Quantum Max Cut on a pair of 6-rings joined through a linking site, with weights

On 13 qubits, hᵢⱼ = (1 − SWAPᵢⱼ)/2 projects on a singlet. Bound the top eigenvalue λ of Σ w hᵢⱼ over the 14 edges:
w = 3 on 3–4, 4–5, 9–10, 10–11
w = 1 on 1–2, 1–6, 1–13, 2–3, 5–6, 7–8, 7–12, 7–13, 8–9, 11–12

Bounds are rounded outwards (lower ones down, upper ones up). Percentages come from the printed bounds, and the share of λ that the matching achieves is rounded down.

Any state's score bounds λ from below. A maximum cut, {1,3,5,7,9,11} | {2,4,6,8,10,12,13}, takes every edge, and scores 22/2 as a product state. Singlets on the matching 1–2, 3–4, 5–6, 7–12, 8–9, 10–11 leave 1/4 on the other edges, and score 10 + 12/4 = 13.

From above, a star of d edges has Σh ≤ (d+1)/2, so the positive parts of 2⟨h⟩ − 1 form a fractional matching. Its dual, yᵢ + yⱼ ≥ w with y = 2 on {4,10} and 1 on {1,3,5,7,9,11} (0 elsewhere), gives λ ≤ (22 + 10)/2 = 16.

Squares of Hermitian operators are nonnegative, and expand by h² = h and {hᵢⱼ, hᵢₖ} = (hᵢⱼ + hᵢₖ − hⱼₖ)/2. Images are under the 8 symmetries generated by (8 12)(9 11), (2 6)(3 5) and (1 7)(2 8)(3 9)(4 10)(5 11)(6 12).
  (2 − (h₁,₂ + h₁,₆ + h₁,₁₃))² = 4 − 2(h₁,₂ + h₁,₆ + h₁,₁₃) − 0.5(h₂,₆ + h₂,₁₃ + h₆,₁₃), weight 3, 2 images
  (3 − 2(h₂,₃ + h₃,₄))² = 9 − 6(h₂,₃ + h₃,₄) − 2h₂,₄, weight 1, 4 images
  (3 − 2(h₃,₄ + h₄,₅))² = 9 − 6(h₃,₄ + h₄,₅) − 2h₃,₅, weight 2, 2 images
The weighted sum is ≥ 0, with constant 2×3×4 + 4×9 + 2×2×9 = 96. Dropping non-edges, each coefficient of −h should reach 6w:
  1–2, 1–6, 7–8, 7–12: 3×2 = 6
  1–13, 7–13: 3×2 = 6
  2–3, 5–6, 8–9, 11–12: 6
  3–4, 4–5, 9–10, 10–11: 6 + 2×6 = 18
So λ ≤ 96/6 = 16.

Diagonalization certifies 15.3468 ≤ λ ≤ 15.3469. Measured from the lower end, the stars are 4.3% off and these squares 4.3%. At level k of a hierarchy, a semidefinite program finds the best sum of squares of degree-k polynomials in Paulis or swaps:
  Pauli level 1 (23 moments): λ ≤ 22.0001, 43% off
  swap level 1 (426 moments, 0.1 s): λ ≤ 15.4292, 0.54% off
  Pauli level 2 (426 moments, 0.3 s): λ ≤ 15.3621, 0.10% off
  swap level 1 plus products of two edges (891 moments, 1 s): λ ≤ 15.3481, 0.0085% off

Uncertified ⟨h⟩ at swap level 1 (in brackets, the top eigenstate), for one edge of each symmetry class: 0.66 (0.67) on 1–2, 0.64 (0.59) on 1–13, 0.66 (0.65) on 2–3, 0.74 (0.74) on 3–4.

Total spin 13/2 scores 0. For each lower total spin S, the top eigenvalue, and its bound from swap level 1 with ⟨hS²⟩ = S(S+1)⟨h⟩ imposed:
  S = 11/2, irrep [12,1], dimension 13 − 1 = 12: x/2 ≈ 4.707, where x⁴ − 17x³ + 87x² − 155x + 78 = 0; bound 4.726
  S = 9/2, irrep [11,2], dimension 78 − 13 = 65: 9.414; bound 9.416
  S = 7/2, irrep [10,3], dimension 286 − 78 = 208: 11.690; bound 11.965
  S = 5/2, irrep [9,4], dimension 715 − 286 = 429: 13.619; bound 13.876
  S = 3/2, irrep [8,5], dimension 1287 − 715 = 572: 14.548; bound 14.938
  S = 1/2, irrep [7,6], dimension 1716 − 1287 = 429: 15.347; bound 15.428
Only S = 1/2 has a bound reaching λ.

By the printed squares alone, the matching achieves 13/16 ≥ 81.2% of λ.